A lower bound from an effective Hamiltonian: 7 electrons in 6 orbitals of nitrogen dioxide with its O1–N and N–O3 bonds stretched to 2.45 Å

Nitrogen dioxide (NO₂, SMILES O=N[O], with its heavy atoms numbered from the left), with its O1–N and N–O3 bonds stretched from 1.18 to 2.45 Å. It lies in the yz plane. We keep 7 electrons in 6 localized ROHF/6-31G* orbitals of the doublet, and freeze the other 16. Filled in the mean field: 1 = s(N), 2 = p(O3), 3 = px(O3). Half filled: 4 = pz(N). Empty: 5 = px(N), 6 = p′(O3).
H = Σ h_pq E_pq + ½ Σ (pq|rs) (E_pq E_rs − δ_qr E_ps), where E_pq = a†_p↑ a_q↑ + a†_p↓ a_q↓. It is defined by these rounded integrals, in millihartree, with h_pq = h_qp and (pq|rs) = (qp|rs) = (rs|pq). Any others are small, and are set to zero.
h11 = −3162, h22 = −3392, h33 = −3390, h44 = −2656, h55 = −2659, h66 = −3428, h12 = −2, h14 = −47, h16 = −4, h24 = 22, h26 = 5, h35 = 28, h46 = 29
(11|11) = 686, (11|22) = 213, (11|33) = 213, (11|44) = 674, (11|55) = 680, (11|66) = 240, (22|22) = 799, (22|33) = 719, (22|44) = 211, (22|55) = 209, (22|66) = 713, (33|33) = 798, (33|44) = 210, (33|55) = 209, (33|66) = 713, (44|44) = 714, (44|55) = 648, (44|66) = 236, (55|55) = 728, (55|66) = 234, (66|66) = 785
(14|14) = 138, (15|15) = 138, (16|16) = 6, (23|23) = 40, (26|26) = 39, (36|36) = 39, (45|45) = 37, (46|46) = 4, (56|56) = 2
(11|16) = 26, (11|24) = 11, (11|35) = 12, (11|46) = 21, (22|14) = 13, (22|16) = −12, (22|24) = −20, (22|35) = −19, (22|46) = −17, (33|14) = 13, (33|16) = −12, (33|24) = −17, (33|35) = −22, (33|46) = −17, (44|14) = −4, (44|16) = 26, (44|24) = 12, (44|35) = 11, (44|46) = 23, (55|14) = −2, (55|16) = 26, (55|24) = 10, (55|35) = 13, (55|46) = 20, (66|14) = 14, (66|16) = −12, (66|24) = −16, (66|35) = −18, (66|46) = −18
(12|14) = 3, (13|15) = 4, (14|16) = 6, (14|26) = −2, (14|46) = 7, (15|56) = 8, (16|46) = 2, (23|25) = −2, (45|56) = 2

The aim is a lower bound on the lowest doublet level of one symmetry from a small matrix. The search is for the few configurations that have to be treated exactly. The exact low levels and their states were computed first, by diagonalization. No proof relies on them, but they were used to pose the problem, and help to choose the symmetry, where to start, which bounds to try or keep and when to stop. A ket such as |2uu0d2⟩ is the normalized, spin-adapted configuration with those occupations n1, n2, …, where u and d are single electrons that raise and lower the running spin by ½ (Condon–Shortley phases, creators in orbital order). Numbers are shown rounded, so 0.00 need not be exactly zero, and bounds are rounded outwards. Any number whose inputs aren't all shown comes from unrounded values, and a list of the lowest or largest may stop within a tie.

Setting up
Every term of H conserves the parity of n3 + n5. E₁ ≤ E₂ ≤ … are the levels of H on the 108 doublet configurations of 7 electrons with n3 + n5 even.
Measure energies from ⟨2u2d0u|H|2u2d0u⟩ = −13790.5. The mean field of |2u2d0u⟩, F_pq = h_pq + Σ_r n_r [(pq|rr) − ½(pr|rq)], has F11 = −995, F22 = −264, F33 = −563.5, F44 = −224, F55 = 52.5, F66 = −247, F24 = −13 and F46 = 16.5, with the rest at most 5 in size.
The lowest diagonal energies:
  |2uu0d2⟩ at −0.5, |2u2d0u⟩ at 0, |22u0du⟩ at 3, |2u2u0d⟩ at 43

Round 1
Gershgorin's theorem, with positive weights w, comes from a square (w_g c_f ± w_f c_g)² in the amplitudes of each two coupled configurations. Outside a chosen model space, it puts H above the diagonal matrix G_f = H_ff − R_f/w_f, with R_f = Σ |H_fg| w_g over the others outside. If the model space has m configurations, then by min-max level m + 1 is at least the lowest row G_f.
Take |2u2d0u⟩ as the model space. To reach a target t, start at w = 1 and keep raising each weight to the first whole number above R_f/(H_ff − t).
Take the target t = −80, the best for the fold below of ten that were tried, each raised by bisection as far as limited weights allow. 10 rows fall short, the worst needing 308/79.5 = 3.9 for |2uu0d2⟩, 327/83 = 3.9 for |22u0du⟩ and 281/124 = 2.3 for |22u0ud⟩. The weights settle at 6 for |22u0du⟩; 5 for |2uu0d2⟩; 4 for |22u0ud⟩; 3 for |2u2u0d⟩, |222u00⟩, |220u02⟩ and |202u02⟩; 2 for 6 more; 1 elsewhere. For example:
  |22u0du⟩: 3 − (138 to |02u2du⟩ + 32·4 to |22u0ud⟩ + 221 to 26 others)/6 = −78
Let i and j run over a model space, and on the span of the other configurations let H be at least a diagonal matrix with entries b_f > e. Completing the square in their amplitudes folds them into the effective Hamiltonian M_ij = H_ij − Σ_f H_if H_fj/(b_f − e) (Löwdin's partitioning). As H − e has no more negative eigenvalues than M − e, and M falls as e rises, level k is at least the lesser of e and M's k-th eigenvalue.
Fold into |2u2d0u⟩, with b_f = G_f and e = −83. This e is a round value near the best one, which was found numerically. The largest terms:
  |22200u⟩: coupling −41; H_ff = 505.5, b_f − e = 277
  |2u2200⟩: coupling −26; H_ff = 538.5, b_f − e = 125
  |2u2u0d⟩: coupling 30; H_ff = 43, b_f − e = 33
  |0u2d2u⟩: coupling 138; H_ff = 1065, b_f − e = 961
Then:
  M11 = 0 − 30²/33 − 138²/961 − 41²/277 − … = −60.7
So E₁ ≥ −83.
A configuration with the coupling v to M's eigenvector costs the bound v²/(b_f − e), against a second-order estimate of v²/(H_ff − e). Moving it into the model space should save about the difference, but moving in a low configuration may instead raise every b_f.
Candidates:
  |22u0ud⟩: H_ff = 44, v = 0, cost 0, estimate 0
  |22u0du⟩: H_ff = 3, v = 0, cost 0, estimate 0
  |2u2200⟩: H_ff = 538.5, v = −26, cost 5.5, estimate 1.1
  |2u2u0d⟩: H_ff = 43, v = 30.3, cost 28, estimate 7.3
Moving in each one, with a new scan of the targets for each:
  |22u0ud⟩, with t = 0.4 H_ff − 70: E₁ ≥ −84.3
  |22u0du⟩, with t = −70: E₁ ≥ −77.1
  |2u2200⟩, with t = 0.4 H_ff − 80: E₁ ≥ −92.9
  |2u2u0d⟩, with t = −80: E₁ ≥ −79.6

Round 2
Take |2u2d0u⟩ and |22u0du⟩ as the model space.
Take the target t = −70. Nine rows fall short, the worst needing 304/69.5 = 4.4 for |2uu0d2⟩, 250/113 = 2.2 for |2u2u0d⟩ and 249/114 = 2.2 for |22u0ud⟩. The weights settle at 6 for |2uu0d2⟩; 3 for |2u2u0d⟩, |22u0ud⟩, |222u00⟩, |220u02⟩ and |202u02⟩; 2 for |2ud0u2⟩, |2uuddu⟩, |u2duud⟩, |ududu2⟩, |2uuudd⟩ and |2u2002⟩; 1 elsewhere. For example:
  |2uu0d2⟩: −0.5 − (138 to |0uu2d2⟩ + 38·2 to |2uuudd⟩ + 191 to 22 others)/6 = −68
Fold into |2u2d0u⟩ and |22u0du⟩, with b_f = G_f and e = −77.1. The largest terms:
  |22200u⟩: couplings −41, −40; H_ff = 505.5, b_f − e = 197
  |22u0ud⟩: couplings 0, 32; H_ff = 44, b_f − e = 31
  |2u2u0d⟩: couplings 30, 0; H_ff = 43, b_f − e = 27
  |02u2du⟩: couplings 0, 138; H_ff = 1060, b_f − e = 959
  |0u2d2u⟩: couplings 138, 0; H_ff = 1065, b_f − e = 955
Then:
  M11 = 0 − 30²/27 − 138²/955 − 41²/197 − … = −70.0
  M22 = 3 − 32²/31 − 138²/959 − 40²/197 − … = −67.4
  M12 = 0 − 41·39.6/197 + 2.8·1.4/343 = −8.2
M's lower triangle:
  |2u2d0u⟩: −70.03
  |22u0du⟩: −8.24, −67.4
Its eigenvalues are −77.1 and −60.4. So E₁ ≥ −77.1.
The eigenvector for E₁ is (0.76, 0.65). Candidates:
  |22200u⟩: H_ff = 505.5, v = −57, cost 16, estimate 5.6
  |22u0ud⟩: H_ff = 44, v = 21, cost 14, estimate 3.6
  |2u2u0d⟩: H_ff = 43, v = 23, cost 20, estimate 4.4
  |2uu0d2⟩: H_ff = −0.5, v = −2.8, cost 0.87, estimate 0.10
  |0uu2d2⟩: H_ff = 1054.5, v = 0, cost 0, estimate 0
Moving in each pair, with a new scan of the targets for each:
  |22200u⟩ and |22u0ud⟩, with t = −70: E₁ ≥ −72.6
  |22200u⟩ and |2u2u0d⟩, with t = −70: E₁ ≥ −72.5
  |22200u⟩ and |2uu0d2⟩, with t = −20: E₁ ≥ −56.5
  |22200u⟩ and |0uu2d2⟩, with t = −40: E₁ ≥ −65.3
  |22u0ud⟩ and |2u2u0d⟩, with t = −70: E₁ ≥ −68.1
  |22u0ud⟩ and |2uu0d2⟩, with t = −20: E₁ ≥ −61.3
  |22u0ud⟩ and |0uu2d2⟩, with t = −40: E₁ ≥ −69.4
  |2u2u0d⟩ and |2uu0d2⟩, with t = −20: E₁ ≥ −63.0
  |2u2u0d⟩ and |0uu2d2⟩, with t = −40: E₁ ≥ −66.0
  |2uu0d2⟩ and |0uu2d2⟩, with t = −20: E₁ ≥ −64.0

Round 3
Take |2u2d0u⟩, |22u0du⟩, |22200u⟩ and |2uu0d2⟩ as the model space.
Take the target t = −20. Eight rows fall short, the worst needing 250/63 = 4.0 for |2u2u0d⟩, 246.4/64 = 3.85 for |22u0ud⟩ and 269/99.5 = 2.7 for |2ud0u2⟩. The weights settle at 7 for |222u00⟩; 6 for |2u2u0d⟩, |220u02⟩ and |202u02⟩; 5 for |22u0ud⟩; 4 for |2ud0u2⟩; 2 for |u2duud⟩, |ududu2⟩, |uduud2⟩, |2u2002⟩, |2u2200⟩ and |uuddu2⟩; 1 elsewhere. For example:
  |222u00⟩: 81.5 − (39·6 to |220u02⟩ + 39·6 to |202u02⟩ + 207 to 12 others)/7 = −15
Fold into |2u2d0u⟩, |22u0du⟩, |22200u⟩ and |2uu0d2⟩, with b_f = G_f and e = −56.5. The largest terms:
  |22u0ud⟩: couplings 0, 32, 0, 2.5; H_ff = 44, b_f − e = 47
  |2u2u0d⟩: couplings 30, 0, 0, 0; H_ff = 43, b_f − e = 38
  |02220u⟩: couplings −4.2, 0, 138, 0; H_ff = 1519.5, b_f − e = 1376
  |02u2du⟩: couplings 0, 138, 0, 0; H_ff = 1060, b_f − e = 939
  |0u2d2u⟩: couplings 138, 0, 0, 0; H_ff = 1065, b_f − e = 940
  |0uu2d2⟩: couplings 0, 0, 0, 138; H_ff = 1054.5, b_f − e = 933
Then:
  M11 = 0 − 30²/38 − 138²/940 − 26²/277 − … = −47.9
  M22 = 3 − 32²/47 − 138²/939 − 29²/152 − … = −48.6
  M33 = 505.5 − 138²/1376 − 138²/1467 − 38²/1958 − … = 476.7
  M44 = −0.5 − 138²/933 − 22²/60 − 38²/218 − … = −42.3
  M24 = −4.3 − 32·2.5/47 − 2.4·22/60 − 2·3.5/86 + … = −7.1
M's lower triangle:
  |2u2d0u⟩: −47.9
  |22u0du⟩: 0.0, −48.56
  |22200u⟩: −40.8, −39.1, 476.7
  |2uu0d2⟩: 0.4, −7.1, −0.7, −42.29
Its eigenvalues are −56.5, −50.1, −38.1 and 482.7. So E₁ ≥ −56.5.

A trial state for E₁
Let ψ be the normalized lowest state in a trial space of selected configurations, with the mean μ (an upper bound), the residual r = (H − μ)ψ and the variance σ² = |r|². Select |2u2d0u⟩, |22u0du⟩, |22200u⟩ and |2uu0d2⟩. Then μ = −6.4 and σ² = 21600. Here ψ = 0.63|2u2d0u⟩ + 0.62|22u0du⟩ + 0.45|2uu0d2⟩ + 0.10|22200u⟩.
The largest |r| are 87 on |0u2d2u⟩, 86 on |02u2du⟩ and 63 on |0uu2d2⟩. Add all above 50, which takes the trial space from four to seven configurations. Then μ = −23.87 and σ² = 2990.

Result
So E₁ lies in [−56.5, −23.8], a window of 32.7. Diagonalization gives E₁ = −41.74 and E₂ = −38 (computed).

A second case: 7 electrons in 5 orbitals of nitrogen dioxide with its O1–N–O3 angle at 120°

Nitrogen dioxide (NO₂, SMILES O=N[O], with its heavy atoms numbered from the left), with its O1–N–O3 angle set to 120°. It lies in the yz plane. Bond lengths in Å: O1–N, N–O3 1.18. We keep 7 electrons in 5 localized ROHF/6-31G orbitals of the doublet, and freeze the other 16. Filled in the mean field: 1 = π(N–O3), 2 = πx(O1–N), 3 = πx(N–O3). Half filled: 4 = σ*(O1–N–O3). Empty: 5 = πx*(O1–N–O3).
Now H has these integrals:
h11 = −3532, h22 = −3000, h33 = −3479, h44 = −3101, h55 = −3006, h14 = 84, h23 = −140, h25 = 215, h35 = −102
(11|11) = 638, (11|22) = 326, (11|33) = 578, (11|44) = 478, (11|55) = 471, (22|22) = 633, (22|33) = 328, (22|44) = 442, (22|55) = 491, (33|33) = 633, (33|44) = 442, (33|55) = 491, (44|44) = 514, (44|55) = 496, (55|55) = 567
(12|12) = 4, (13|13) = 29, (14|14) = 132, (15|15) = 18, (23|23) = 27, (24|24) = 14, (25|25) = 137, (34|34) = 14, (35|35) = 137, (45|45) = 26
(11|14) = −95, (11|25) = −81, (11|35) = 84, (22|14) = 71, (22|23) = −5, (22|25) = 109, (22|35) = −90, (33|14) = −88, (33|23) = −5, (33|25) = −90, (33|35) = 109, (44|14) = 44, (44|23) = 19, (44|25) = −32, (44|35) = −32, (55|14) = 40, (55|23) = 31, (55|25) = −51, (55|35) = −51
(12|15) = −7, (12|24) = 6, (12|34) = 5, (12|45) = −4, (13|15) = 8, (13|24) = 5, (13|34) = −7, (13|45) = −15, (14|23) = 32, (14|25) = 2, (14|35) = −107, (15|24) = −5, (15|34) = −14, (15|45) = 10, (23|25) = −42, (23|35) = −42, (24|34) = 3, (24|45) = −6, (34|45) = −6

The aim is a lower bound on the lowest doublet level of one symmetry from a small matrix. The search is for the few configurations that have to be treated exactly. Again the exact levels and states were used to pose the problem, and help to choose the symmetry, where to start, which bounds to try or keep and when to stop.

Setting up
Every term of H conserves the parity of n1 + n4. E₁ ≤ E₂ ≤ … are the levels of H on the 20 doublet configurations of 7 electrons with n1 + n4 odd.
Measure energies from ⟨222u0|H|222u0⟩ = −13847. The mean field of |222u0⟩ has F11 = −707, F22 = −655, F33 = −655, F44 = −280, F55 = 91, F14 = −22 and F23 = −132.5, with the rest at most 2 in size.
The lowest diagonal energies:
  |222u0⟩ at 0
  ⟨u2220|H|u2220⟩ = F44 − F11 + ½(44|44) − (11|44) + ½(14|14) = −280 + 707 + ½·514 − 478 + ½·132 = 272 (π → σ*)
  ⟨22udu|H|22udu⟩ = F55 − F33 − (33|55) + 1.5(34|34) + ½(35|35) = 91 + 655 − 491 + 1.5·14 + ½·137 = 344.5 (πx(N–O3) → πx*)
  ⟨2u2du|H|2u2du⟩ = F55 − F22 − (22|55) + 1.5(24|24) + ½(25|25) = 91 + 655 − 491 + 1.5·14 + ½·137 = 344.5 (πx(O1–N) → πx*)
  |22uud⟩ at 479.5

Round 1
Take |222u0⟩ as the model space.
Take the target t = 0.3 H_ff − 350, the best for the fold below of ten that were tried, each raised by bisection as far as limited weights allow. Seven rows fall short, the worst needing 833/540 = 1.5 for |u2220⟩, 730/591 = 1.2 for |22udu⟩ and 941/686 = 1.4 for |22uud⟩. The weights settle at 36 for |u2220⟩; 34 for |22uud⟩; 30 for |22udu⟩; 28 for |u2u2d⟩; 25 for |220u2⟩; 24 for |u2022⟩; 22 for |u2d2u⟩; 4 to 21 for 12 more. For example:
  |u2220⟩: 272 − (113·34 to |22uud⟩ + 129·28 to |u2u2d⟩ + 11924 to 10 others)/36 = −266
Fold into |222u0⟩, with b_f = 0.3 H_ff − 350 and e = −279. This e is a round value near the best one, which was found numerically. The largest terms:
  |220u2⟩: coupling 137; H_ff = 1002, b_f − e = 230
  |202u2⟩: coupling 137; H_ff = 1002, b_f − e = 230
  |u2u2d⟩: coupling 114; H_ff = 885.5, b_f − e = 195
  |u2d2u⟩: coupling −86; H_ff = 788.5, b_f − e = 166
Then:
  M11 = 0 − 137²/230 − 137²/230 − 114²/195 − … = −281.03
So E₁ ≥ −281.1.
Candidates:
  |22udu⟩: H_ff = 344.5, v = −6.36, cost 1.3, estimate 0.065
  |220u2⟩: H_ff = 1002, v = 137, cost 82, estimate 15
  |202u2⟩: H_ff = 1002, v = 137, cost 82, estimate 15
  |u2220⟩: H_ff = 272, v = 0, cost 0, estimate 0
  |u2u2d⟩: H_ff = 885.5, v = 114, cost 67, estimate 11
Moving in each pair, with a new scan of the targets for each:
  |22udu⟩ and |220u2⟩, with t = 0.3 H_ff − 220: E₁ ≥ −192
  |22udu⟩ and |202u2⟩, with t = −120: E₁ ≥ −245
  |22udu⟩ and |u2220⟩, with t = 0.4 H_ff − 260: E₁ ≥ −228
  |22udu⟩ and |u2u2d⟩, with t = 0.3 H_ff − 170: E₁ ≥ −205
  |220u2⟩ and |202u2⟩, with t = 0.2 H_ff − 200: E₁ ≥ −202
  |220u2⟩ and |u2220⟩, with t = 0.4 H_ff − 230: E₁ ≥ −214
  |220u2⟩ and |u2u2d⟩, with t = 0.3 H_ff − 200: E₁ ≥ −189
  |202u2⟩ and |u2220⟩, with t = 0.3 H_ff − 230: E₁ ≥ −239
  |202u2⟩ and |u2u2d⟩, with t = 0.3 H_ff − 230: E₁ ≥ −187
  |u2220⟩ and |u2u2d⟩, with t = 0.4 H_ff − 250: E₁ ≥ −171

Round 2
Take |222u0⟩, |u2220⟩ and |u2u2d⟩ as the model space.
Take the target t = 0.4 H_ff − 250. Seven rows fall short, the worst needing 635/457 = 1.4 for |22udu⟩, 603/457 = 1.3 for |2u2du⟩ and 722/538 = 1.3 for |22uud⟩. The weights settle at 33 for |22udu⟩; 32 for |22uud⟩; 29 for |2u2du⟩ and |2u2ud⟩; 25 for |220u2⟩; 24 for |2udu2⟩; 20 for |ud22u⟩; 4 to 19 for 10 more. For example:
  |22udu⟩: 344.5 − (96.1·32 to |22uud⟩ + 106·29 to |2u2du⟩ + 8800 to 11 others)/33 = −109
Fold into |222u0⟩, |u2220⟩ and |u2u2d⟩, with b_f = 0.4 H_ff − 250 and e = −171. The largest terms:
  |22uud⟩: couplings 3.7, −113, 106; H_ff = 479.5, b_f − e = 113
  |22udu⟩: couplings −6.4, −86, 8.7; H_ff = 344.5, b_f − e = 59
  |220u2⟩: couplings 137, 0, 131; H_ff = 1002, b_f − e = 322
  |u2d2u⟩: couplings −86, 86, −103; H_ff = 788.5, b_f − e = 236
  |u2022⟩: couplings 0, 137, −334; H_ff = 1573, b_f − e = 550
Then:
  M11 = 0 − 137²/322 − 137²/322 − 86²/236 − … = −151.8
  M22 = 272 − 86²/59 − 113²/113 − 137²/359 − … = −123.5
  M33 = 885.5 − 334²/550 − 106²/113 − 131²/322 − … = 386.1
  M23 = −128.6 + 113·106/113 + 137·334/550 + 86·103/236 + … = 64.4
  M13 = 113.9 − 137·131/322 − 86·103/236 + 8.6·84/184 + … = 24.1
M's lower triangle:
  |222u0⟩: −151.76
  |u2220⟩: 29.62, −123.5
  |u2u2d⟩: 24.1, 64.4, 386.1
Its eigenvalues are −170.85, −113.8 and 395.5. So E₁ ≥ −171.
The eigenvector for E₁ is (0.83, −0.56, 0.03). Candidates:
  |22uud⟩: H_ff = 479.5, v = 69, cost 42, estimate 7.3
  |22udu⟩: H_ff = 344.5, v = 43, cost 32, estimate 3.6
  |220u2⟩: H_ff = 1002, v = 117, cost 43, estimate 12
  |2u2du⟩: H_ff = 344.5, v = −5.66, cost 0.55, estimate 0.062
  |u2d2u⟩: H_ff = 788.5, v = −121.6, cost 63, estimate 15
Moving in each pair, with a new scan of the targets for each:
  |22uud⟩ and |22udu⟩, with t = 0.6 H_ff − 260: E₁ ≥ −124.0
  |22uud⟩ and |220u2⟩, with t = −50: E₁ ≥ −97.4
  |22uud⟩ and |2u2du⟩, with t = 0.5 H_ff − 170: E₁ ≥ −123.7
  |22uud⟩ and |u2d2u⟩, with t = 0.5 H_ff − 200: E₁ ≥ −112.5
  |22udu⟩ and |220u2⟩, with t = 0.5 H_ff − 190: E₁ ≥ −106.6
  |22udu⟩ and |2u2du⟩, with t = 0.6 H_ff − 280: E₁ ≥ −131.4
  |22udu⟩ and |u2d2u⟩, with t = −10: E₁ ≥ −117.7
  |220u2⟩ and |2u2du⟩, with t = 0.4 H_ff − 110: E₁ ≥ −118.9
  |220u2⟩ and |u2d2u⟩, with t = −40: E₁ ≥ −125.7
  |2u2du⟩ and |u2d2u⟩, with t = 0.4 H_ff − 160: E₁ ≥ −124.9

Round 3
Take |222u0⟩, |u2220⟩, |u2u2d⟩, |22uud⟩ and |220u2⟩ as the model space.
Take the target t = −50. Four rows fall short, the worst needing 420/394.5 = 1.1 for |22udu⟩, 574/394.5 = 1.5 for |2u2du⟩ and 668/561.5 = 1.2 for |ud22u⟩. The weights settle at 3 for |22udu⟩ and |2u2du⟩; 2 for |2u2ud⟩, |ud22u⟩, |uu22d⟩, |2udu2⟩, |u2d2u⟩ and |202u2⟩; 1 elsewhere. For example:
  |22udu⟩: 344.5 − (106·3 to |2u2du⟩ + 130·2 to |u2d2u⟩ + 287 to 9 others)/3 = 56
Fold into |222u0⟩, |u2220⟩, |u2u2d⟩, |22uud⟩ and |220u2⟩, with b_f = G_f and e = −97.4. The largest terms:
  |22udu⟩: couplings −6.4, −86, 8.7, 96, 120; H_ff = 344.5, b_f − e = 153
  |2u2ud⟩: couplings 1.2, 7.3, −27, 100, −51; H_ff = 479.5, b_f − e = 47
  |u2d2u⟩: couplings −86, 86, −103, −8.7, −54; H_ff = 788.5, b_f − e = 391
  |u2022⟩: couplings 0, 137, −334, −131, −239; H_ff = 1573, b_f − e = 747
  |uud22⟩: couplings 0, 0, −85, −3.5, −33; H_ff = 1069, b_f − e = 112
  |u0222⟩: couplings 0, 137, 51, 0, 0; H_ff = 1094, b_f − e = 311
Then:
  M11 = 0 − 137²/519 − 86²/391 − 7.8²/67 − … = −57.1
  M22 = 272 − 137²/311 − 86²/153 − 137²/747 − … = 81.0
  M33 = 885.5 − 334²/747 − 85²/112 − 87²/262 − … = 568.8
  M44 = 479.5 − 100²/47 − 96²/153 − 131²/747 − … = 158.6
  M35 = 131.0 − 334·239/747 − 27·51/47 − 85·33/112 + … = −59.1
M's lower triangle:
  |222u0⟩: −57.1
  |u2220⟩: 16.1, 81.0
  |u2u2d⟩: 95.2, −74.0, 568.8
  |22uud⟩: 16.4, −44.6, 101.2, 158.6
  |220u2⟩: 120.4, 130.1, −59.1, 206.4, 713.1
Its eigenvalues are −97.3, −3.1, 129.3, 617.5 and 818.0. So E₁ ≥ −97.4.
The eigenvector for E₁ is (0.94, 0.04, −0.18, 0.18, −0.21). Candidates:
  |22udu⟩: H_ff = 344.5, v = −17.8, cost 2.1, estimate 0.72
  |2u2ud⟩: H_ff = 479.5, v = 35, cost 26, estimate 2.1
  |2u2du⟩: H_ff = 344.5, v = −1.3, cost 0.025, estimate 0.004
  |202u2⟩: H_ff = 1002, v = 115, cost 25, estimate 12
  |u2022⟩: H_ff = 1573, v = 89.4, cost 11, estimate 4.8
Moving in each pair, with a new scan of the targets for each:
  |22udu⟩ and |2u2ud⟩, with t = 0.6 H_ff − 160: E₁ ≥ −90.9
  |22udu⟩ and |2u2du⟩, with t = 0.8 H_ff − 330: E₁ ≥ −87.8
  |22udu⟩ and |202u2⟩, with t = 0.5 H_ff − 110: E₁ ≥ −77.2
  |22udu⟩ and |u2022⟩, with t = 50: E₁ ≥ −92.6
  |2u2ud⟩ and |2u2du⟩, with t = 150: E₁ ≥ −84.0
  |2u2ud⟩ and |202u2⟩, with t = 0.5 H_ff − 120: E₁ ≥ −76.7
  |2u2ud⟩ and |u2022⟩, with t = 0.8 H_ff − 310: E₁ ≥ −91.9
  |2u2du⟩ and |202u2⟩, with t = 0.6 H_ff − 160: E₁ ≥ −71.6
  |2u2du⟩ and |u2022⟩, with t = 0.7 H_ff − 240: E₁ ≥ −91.3
  |202u2⟩ and |u2022⟩, with t = 0.6 H_ff − 190: E₁ ≥ −82.3

Round 4
Take |222u0⟩, |u2220⟩, |u2u2d⟩, |22uud⟩, |220u2⟩, |2u2du⟩ and |202u2⟩ as the model space.
Take the target t = 0.6 H_ff − 160. Four rows fall short, the worst needing 619/365 = 1.7 for |ud22u⟩, 599/423 = 1.4 for |uu22d⟩ and 530/475 = 1.1 for |u2d2u⟩. The weights settle at 37 for |ud22u⟩; 31 for |uu22d⟩; 24 for |u2d2u⟩; 23 for |2udu2⟩; 22 for |22udu⟩; 21 for |uud22⟩; 4 to 19 for 7 more. For example:
  |ud22u⟩: 511.5 − (103·31 to |uu22d⟩ + 84·24 to |u2d2u⟩ + 7982 to 10 others)/37 = 155
Fold into |222u0⟩, |u2220⟩, |u2u2d⟩, |22uud⟩, |220u2⟩, |2u2du⟩ and |202u2⟩, with b_f = 0.6 H_ff − 160 and e = −71.6. The largest terms:
  |22udu⟩: couplings −6.4, −86, 8.7, 96, 120, 106, −30; H_ff = 344.5, b_f − e = 118
  |2u2ud⟩: couplings 1.2, 7.3, −27, 100, −51, 96, 190; H_ff = 479.5, b_f − e = 199
  |2udu2⟩: couplings 0, 0, 1.7, 74, −93, 36, −93; H_ff = 724, b_f − e = 346
  |u2d2u⟩: couplings −86, 86, −103, −8.7, −54, 37, 0; H_ff = 788.5, b_f − e = 385
  |u2022⟩: couplings 0, 137, −334, −131, −239, 0, 0; H_ff = 1573, b_f − e = 855
  |uu22d⟩: couplings −8.6, 58, 84, −27, 0, 8.7, −2.4; H_ff = 658.5, b_f − e = 307
  |u0222⟩: couplings 0, 137, 51, 0, 0, 8.5, 66; H_ff = 1094, b_f − e = 568
Then:
  M11 = 0 − 86²/385 − 18²/483 − 10²/221 − … = −20.8
  M22 = 272 − 86²/118 − 137²/568 − 137²/855 − … = 112.2
  M33 = 885.5 − 334²/855 − 103²/385 − 84²/307 − … = 667.0
  M44 = 479.5 − 96²/118 − 100²/199 − 131²/855 − … = 310.6
  M46 = 0 − 96·106/118 − 100·96/199 − 74·36/346 + … = −141.3
M's lower triangle:
  |222u0⟩: −20.8
  |u2220⟩: 17.1, 112.2
  |u2u2d⟩: 94.9, −74.2, 667.0
  |22uud⟩: 6.0, −20.24, 65.7, 310.62
  |220u2⟩: 130.9, 139.2, −0.9, 101.9, 763.4
  |2u2du⟩: 6.6, 68.13, 26.2, −141.35, −92.66, 167.93
  |202u2⟩: 133.8, −41.93, 14.8, −102.66, 78.1, 62.76, 777.5
Its lowest eigenvalues are −71.6, 5.4, 117.9, 340.85 and 697.7. So E₁ ≥ −71.6.

A trial state for E₁
Select |222u0⟩, |u2220⟩, |u2u2d⟩, |22uud⟩, |220u2⟩, |2u2du⟩ and |202u2⟩. Then μ = −47.5 and σ² = 10200. Here ψ = 0.98|222u0⟩ − 0.13|202u2⟩ − 0.12|220u2⟩ − 0.11|u2u2d⟩ + 0.05|2u2du⟩ + 0.04|22uud⟩ − 0.03|u2220⟩.
The largest |r| are 67 on |u2d2u⟩, 56 on |u2022⟩ and 27 on |2udu2⟩. Totals above each cut:
  above 50: two configurations, gain 7.2, share 75%
  above 20: three configurations, gain 8.2, share 82%
  above 10: nine configurations, gain 10, share 99.4%
  above 0.5: 12 configurations, gain 10, share 99.998%
Here the gains are second-order estimates, and the shares are parts of |r|². Add all above 10, and then any whose new residuals are above it, which takes the trial space from seven to 18 configurations. Then μ = −61.38 and σ² = 77.9.

Result
So E₁ lies in [−71.6, −61.3], a window of 10.3. Diagonalization gives E₁ = −61.52 and E₂ = 128 (computed).